Ground-state bootstrap of two coupled Kerr oscillators with two-photon driving

Bosonic modes a and b have, with no cut-off on the number of quanta,
  H = a†²a² − 4a†a + (a†² + a²) + 2b†²b² + b†b + 2(a†b + b†a) + 0.25(a†²b + b†a²).
Bound its lowest eigenvalue E₀ on both sides.

Bounds, including derived ones, are rounded outwards (lower ones down, upper ones up). Widths and growth factors come from the printed numbers.

Means are taken in a ground state, averaged over complex conjugation, so they are real. The equations of motion are
  [a, H] = 2a†a² + 0.5a†b + 2a† − 4a + 2b
  [b, H] = 4b†b² + 0.25a² + 2a + b
Stationarity, ⟨[O, H]⟩ = 0, gives
  O = a: 2⟨a†a²⟩ + 0.5⟨b†a⟩ − 2⟨a⟩ + 2⟨b⟩ = 0
  O = b: 4⟨b†b²⟩ + 0.25⟨a²⟩ + 2⟨a⟩ + ⟨b⟩ = 0
  O = a²: 4⟨a†a³⟩ + ⟨a†ab⟩ − 6⟨a²⟩ + 4⟨a†a⟩ + 4⟨ab⟩ + 0.5⟨b⟩ + 2 = 0
  O = a†b: −2⟨a†b†a²⟩ + 4⟨b†²ab⟩ + 0.25⟨a†a²⟩ − 0.5⟨b†ab⟩ + 2⟨a†a⟩ − 2⟨ab⟩ + 5⟨b†a⟩ − 2⟨b†b⟩ = 0
  O = ab: 2⟨a†a²b⟩ + 4⟨b†ab²⟩ + 0.25⟨a³⟩ + 0.5⟨b†²a⟩ + 2⟨a²⟩ − 3⟨ab⟩ + 2⟨b†a⟩ + 2⟨b²⟩ = 0
No operator lowers the ground energy, so ⟨O†[H, O]⟩ ≥ 0:
  O = a: −2⟨a†²a²⟩ − 0.5⟨b†a²⟩ − 2⟨a²⟩ + 4⟨a†a⟩ − 2⟨b†a⟩ ≥ 0
  O = a†: 2⟨a†²a²⟩ + 0.5⟨b†a²⟩ + 2⟨a²⟩ + 2⟨b†a⟩ − 4 ≥ 0
  O = b: −4⟨b†²b²⟩ − 0.25⟨b†a²⟩ − 2⟨b†a⟩ − ⟨b†b⟩ ≥ 0
  O = b†: 4⟨b†²b²⟩ + 0.25⟨b†a²⟩ + 2⟨b†a⟩ + 9⟨b†b⟩ + 1 ≥ 0
  O = a†a: −⟨b†a²⟩ − 4⟨a²⟩ − 2⟨b†a⟩ ≥ 0
  O = a†b: 2⟨a†²b†a²b⟩ − 4⟨a†b†²ab²⟩ − 0.25⟨a†b†a³⟩ + 0.5⟨b†²a²b⟩ − 2⟨a†b†a²⟩ + 2⟨b†a²b⟩ − ⟨a†b†ab⟩ + 2⟨b†²ab⟩ − 4⟨b†²b²⟩ − 0.25⟨b†a²⟩ − 2⟨b†a⟩ − 5⟨b†b⟩ ≥ 0

By themselves, squares O†O with O above degree 2 add nothing, since their leading terms can't cancel. They count in the rows that impose both ⟨O†O⟩ ≥ 0 and ⟨O†[H, O]⟩ ≥ 0. The table has the least and greatest ⟨H⟩ that the constraints allow, for all O up to a degree, from exactly checked semidefinite duals. The width between them is relative to 1.28, the best upper bound's gain over the best coherent state, whose energy is about −13.587.

constraints | free moments | lower | upper | width | seconds
squares only | 37 | −15.15 | none | — | 0.05
both, degree 2 | 55 | −15.14 | −4.29 | 8.5 | 0.1
both, degree 3 | 126 | −14.919 | −13.573 | 1.1 | 2
both, degree 4 | 236 | −14.867999 | −14.846 | 0.017 | 22

A trial state with 30 oscillator states a mode gives E₀ ≤ −14.867923. With constraints left out at degree 3, each bound's distance from the opposite end of the best interval, [−14.867999, −14.867923], grows by the factor in brackets:

restriction | lower | upper
O above degree 2 only annihilates | −15.03 (×3.2) | −5.22 (×7.5)
O above degree 2 has at most one creation operator | −14.965 (×1.9) | −6.39 (×6.5)
no O above degree 2 mixes modes | −14.99 (×2.4) | −11.44 (×2.6)
⟨O†[H, O]⟩ ≥ 0 only to degree 2, stationarity kept | −14.941 (×1.4) | −7.13 (×6.0)
⟨O†O⟩ only to degree 2 | −15.00 (×2.6) | −12.87 (×1.5)

With ⟨H⟩ at most the trial state's energy, the constraints bound other means, beside uncertified values.

mean of | certified at degree 3 | an optimum with squares only
a†a | [3.734, 3.804] | 3.79
b†b | [1.001, 1.032] | 1.02
a†²a² | [12.06, 12.58] | 12.28
a† + a | [0.192, 0.264] | 0.22
a†² + a² | [−6.60, −6.37] | −6.52
a†b + b†a | [−3.716, −3.631] | −3.68
a†b† + ab | [3.27, 3.43] | 3.35
a†b†ab | [3.50, 3.69] | 3.63

The best coherent state, rounded to a = 0.1 + 1.9i and b = 0.2 − 0.9i, gives E₀ ≤ −13.571. The ratio ⟨a†²a²⟩/⟨a†a⟩² is in [0.833, 0.903], so the number distribution is narrower than Poisson's. The covariance of a†a and b†b is negative, in [−0.43, −0.04].